Slowest relaxation of a stirred mixture of 4 species

N particles react by
A + B ⇌ 2B, k = 2 forward, 4 back
A + C ⇌ A + D, k = 3 forward, 1 back
A + C ⇌ B + C, k = 1 forward, 2 back
A + C ⇌ B + D, k = 6 forward, 4 back
A + D ⇌ B + C, k = 1 forward, 6 back
A + D ⇌ B + D, k = 1 forward, 2 back
2C ⇌ C + D, k = 3 forward, 1 back
at rates k·nn′/N, or k·n(n − 1)/N for like reactants. Bound the master equation's least nonzero decay rate Δ, over all compositions, as N → ∞.

All bounds are rounded outwards (lower ones down, upper ones up). The percentage width comes from the printed bounds.

Write dp/dt = −Hp/N. Detailed balance holds at A:B:C:D = 2:1:1:3, so H is similar to a sum of positive terms hᵢⱼ, one for each pair of particles. It conserves n(C) + n(D). Two particles: H = [[2,−8], [−2,8]] on AB,BB; H = [[10,−1,−2,−4], [−3,3,−6,−2], [−1,−1,8,0], [−6,−1,0,6]] on AC,AD,BC,BD; H = [[6,−1], [−6,1]] on CC,CD; and H = 0 on any other pair. So a pair term has norm at most 13.546.

Upper bounds. The fractions obey a′ = −2ab − 7ac − 2ad + 4b² + 8bc + 6bd, b′ = 2ab + 7ac + 2ad − 4b² − 8bc − 6bd, c′ = −9ac + 2ad − 6bc + 4bd − 3c² + cd, d′ = 9ac − 2ad + 6bc − 4bd + 3c² − cd. Near an equilibrium, linear observables are eigenfunctions up to an error of order 1/√N, so each nonzero eigenvalue x of the linearized dynamics is at least Δ. Among the species present, its matrix is minus the Jacobian. For absent species it is instead minus the rate matrix of one such particle in that background, which counts as lost when a reaction leaves two of them. A search for equilibria with low x gave these examples. By composition A:B:C:D,
1:0:0:0 has [[0,0,0,0], [0,2,0,0], [0,0,10,−1], [0,0,−3,3]], x(x − 2)(x² − 13x + 27) = 0, so Δ ≤ 2.
0:0:0:1 has [[3,−2,0,0], [−1,6,0,0], [0,0,1,0], [0,0,0,0]], x(x − 1)(x² − 9x + 16) = 0, so Δ ≤ 1.
2:1:0:0 has [[2,−4,0,0], [−2,4,0,0], [0,0,24,−8], [0,0,−24,8]]/3, x²(x − 2)(3x − 32) = 0, so Δ ≤ 2.
0:0:1:3 has [[13,−26,0,0], [−13,26,0,0], [0,0,3,−1], [0,0,−3,1]]/4, x²(x − 1)(4x − 39) = 0, so Δ ≤ 1.
2:1:6:18 has [[80,−160,6,−2], [−80,160,−6,2], [18,−36,42,−14], [−18,36,−42,14]]/27, x²(243x² − 2664x + 4336) = 0, so Δ ≤ 1.989.
2:1:2:6 has [[28,−56,6,−2], [−28,56,−6,2], [6,−12,30,−10], [−6,12,−30,10]]/11, x²(121x² − 1364x + 3216) = 0, so Δ ≤ (62 − 2√157)/11 ≤ 3.359.

Lower bounds. H² sums products of pair terms that coincide (≥ 0), share one particle (T) or are disjoint (R ≥ 0). If T + tR ≥ κH for n particles and some fixed t, averaging over the n-subsets of N particles gives T + tR(n − 3)/(N − 3) ≥ κH(N − 2)/(n − 2). For large N the left side is at most H², so Δ ≥ κ/(n − 2). For n = 3, κ is the least generalized eigenvalue away from the zero mode. On the classes of connected states on which H acts:
AAB,ABB,BBB: H = [[4,−8,0], [−4,12,−24], [0,−4,24]], T = [[8,−48,192], [−24,152,−624], [16,−104,432]], κ² − 20κ + 4 = 0, κ = 10 − 4√6
AAC,AAD,ABC,ABD,BBC,BBD: H = [[20,−2,−2,−4,0,0], [−6,6,−6,−2,0,0], [−2,−2,20,−1,−12,−8], [−12,−2,−3,11,−12,−12], [0,0,−3,−1,24,0], [0,0,−6,−3,0,20]], T = [[206,−26,−26,−56,72,64], [−78,24,−78,2,96,72], [−26,−26,282,18,−376,−184], [−168,2,54,122,−264,−256], [18,8,−94,−22,400,24], [48,18,−138,−64,72,280]], κ = 0.3954
ACC,ACD,ADD,BCC,BCD,BDD: H = [[26,−2,0,−4,−4,0], [−12,14,−2,−12,−4,−8], [0,−3,6,0,−6,−4], [−2,−1,0,22,−1,0], [−12,−2,−2,−6,15,0], [0,−6,−2,0,0,12]], T = [[456,−54,12,−84,−90,16], [−324,138,−2,−240,−8,−76], [108,−3,22,72,−54,−36], [−42,−20,4,324,−24,8], [−270,−4,−18,−144,158,12], [72,−57,−18,72,18,76]], κ = 0.7063
CCC,CCD,CDD: H = [[18,−2,0], [−18,8,−2], [0,−6,2]], T = [[234,−38,4], [−342,56,−6], [108,−18,2]], κ² − 14κ + 1 = 0, κ = 7 − 4√3
So Δ ≥ 0.0717.
For n = 4, t = 1, κ is the least generalized eigenvalue away from the zero mode. On the classes of connected states on which H acts:
AAAB,AABB,ABBB,BBBB: H = [[6,−8,0,0], [−6,16,−24,0], [0,−8,30,−48], [0,0,−6,48]], T + R = [[24,−96,192,0], [−72,336,−864,1152], [48,−288,1080,−3264], [0,48,−408,2112]], (κ − 20)(κ² − 50κ + 24) = 0, κ = 25 − √601
the 8 states connected to AAAC: κ = 1.330
the 9 states connected to AACC: κ = 7.696
the 8 states connected to ACCC: κ = 1.429
CCCC,CCCD,CCDD,CDDD: H = [[36,−3,0,0], [−36,21,−4,0], [0,−18,10,−3], [0,0,−6,3]], T + R = [[1152,−150,12,0], [−1800,474,−96,12], [648,−432,120,−18], [0,108,−36,6]], (κ − 14)(κ² − 35κ + 6) = 0, κ = (35 − √1201)/2
So Δ ≥ 0.0861.

Lower bounds on Δ as n grows. Knabe's version uses only the n-particle gap ε and the pair term's norm, and the other columns are κ/(n − 2):
n | largest matrix | gap ε of H ≥ | Knabe (ε − 13.546)/(n − 2) | t = 0 | t = 1 | t = 100 | seconds
3 | 6 | 7.071 | none | 0.0717 | 0.0717 | 0.0717 | 0.04
4 | 9 | 7.172 | none | 0.0717 | 0.0861 | 0.140 | 0.06
5 | 12 | 7.301 | none | 0.0717 | 0.100 | 0.207 | 0.08
7 | 20 | 7.645 | none | 0.0717 | 0.129 | 0.335 | 0.09
10 | 36 | 8.374 | none | 0.0717 | 0.171 | 0.505 | 0.2
15 | 72 | 10.15 | none | 0.0717 | 0.242 | 0.718 | 0.3
25 | 182 | 15.74 | 0.0953 | 0.0717 | 0.380 | 0.920 | 2

So 0.920 ≤ Δ ≤ 1, a width of 8.0% of the upper bound. A worst state (uncertified) at n = 25, t = 100 has mean composition ≈0:≈0:14:86%, against 0:0:25:75% for the nearest tied best equilibrium above.